A spin glass with unequal bonds on the Shastry–Sutherland lattice, repeating every 16 sites

The infinite Shastry–Sutherland lattice has sites (1,−2), (−2,−1), (2,1), (−1,2), repeated with periods (6,0) and (0,6), with metric R² = x² + y². Spins σ = ±1 have H = −Σ J σσ′, with bonds on the pairs at R² = 8 and those at 10. The couplings have periods (12,0) and (0,12). A cell's sites are a (1,−2), b (7,−2), c (−2,−1), d (4,−1), e (2,1), f (8,1), g (−1,2), h (5,2), i (1,4), j (7,4), k (−2,5), l (4,5), m (2,7), n (8,7), o (−1,8), p (5,8). Two letters name a bond, which may cross into the next cell. Unless listed, J = 1.

Sample 1: J = −1 on bn, ei, fh; J = 2 on bd, bf, bp, dh, jk; J = −3 on ko; J = 3 on am, fj, gi, jl, np.
Sample 2: J = −1 on ac, ad, ao, bn, gi; J = −2 on ko; J = 2 on ae, eg, eh, fg, im, jl, kn, mp; J = −3 on bd, fh, no; J = 3 on cf, hj, ik, il, lm.
Sample 3: J = −1 on cf, eg, ei, ik, il, im, jn, lm, lp; J = −2 on fg, kn; J = 2 on bc, de, dp, eh, gk, no; J = −3 on ad, mp; J = 3 on bd, cg, dh, fj, np.
Sample 4: J = −1 on bc, bn, ei, fg, im, jn, mo, np; J = −2 on ac, cf, hl; J = 2 on bp, fh, lp; J = −3 on hj, ik; J = 3 on ae, bd, de, eg.

Bound each sample's ground-state energy per cell, E₀, over all configurations of the infinite lattice.

Per cell, E = −S + 2W, where S is the sum of the strengths |J|, and W is that sum over the broken (positive) terms. A loop with a negative product of J is frustrated: it must break a bond. If such loops are weighted so that those through each term add to at most its strength, their total weight is at most W. Those tried here repeat no letter, and loops must close in the infinite lattice.

Sample 1 has S = 57. Its shortest candidates have 3 terms (bnp, egi, fhj, kno), and the best weights give W ≥ 4. Breaking bn, eg, fh, kn in every cell would pay for these, but gives ehli no break. Allowing up to 4, 5, 6 terms (12, 26, 62 candidates) gives 5, 11/2, 6.
The certificate puts weight 1 on bnp, egi, fhj, ikom, jkon, bcoknp. So E₀ ≥ −57 + 2·6 = −45.
Setting σ = +1 on the whole cell breaks bn, ei, fh, ko, so W = 6 and E₀ = −45. The shortest loops proved 67% of W.

Sample 2 has S = 65. Its shortest candidates have 3 terms (ade, amo, bdp, bnp, egi, fhj, gik), and the best weights give W ≥ 5. Breaking ad, am, bp, fj, gi in every cell would pay for these, but gives acge no break. Allowing up to 4, 5 terms (13, 25 candidates) gives 6, 7.
The certificate puts weight 1 on amo, ade, bdp, egi, fhj, acge, fgkjh. So E₀ ≥ −65 + 2·7 = −51.
Setting σ = +1 only on b, c, f, g, o breaks ad, bp, eg, fj, gk, mo, so W = 7 and E₀ = −51. The shortest loops proved 71% of W. A ground state can break terms with spare strength only at zero density, and here these are bc, bd, bf, bn, cf, co, dh, eh, fg, fh, hj, hl, ik, il, im, jl, jn, kn, ko, lm, lp, mp, no, np.

Sample 3 has S = 62. Its shortest candidates have 3 terms (ade, bcf, gik, ilm, kno, lmp), and the best weights give W ≥ 5. Breaking ae, bf, gi, ko, lm in every cell would pay for these, but gives egki no break. Allowing up to 4, 5 terms (12, 28 candidates) gives 6, 7.
The certificate puts weight 1 on ade, gik, ilm, kno, bcgf, fgkj, bcfhd. So E₀ ≥ −62 + 2·7 = −48.
Setting σ = −1 only on a, c, g, i, k, n, p, and reversing all spins with each step of (12,0) or (0,12), breaks ae, cf, fg, ik, ko, lm, so W = 7 and E₀ = −48. The shortest loops proved 71% of W.

Sample 4 has S = 58. Its shortest candidates have 3 terms (aco, amo, egi, fhj, gik, ilm, jkn), and the best weights give W ≥ 5. Breaking ao, fj, gi, il, jk in every cell would pay for these, but gives acge no break. Allowing up to 4, 5 terms (13, 23 candidates) gives 6, 7.
The certificate puts weight 1 on amo, fhj, gik, ilm, jkn, acge, acfge. So E₀ ≥ −58 + 2·7 = −44.
Setting σ = +1 only on c, i, j, l, m, p, and reversing all spins with each step of (0,12), breaks ao, cg, fg, fj, gi, im, jk, so W = 7 and E₀ = −44. The shortest loops proved 71% of W.

All this took 0.3 s, with the cell's loops already listed.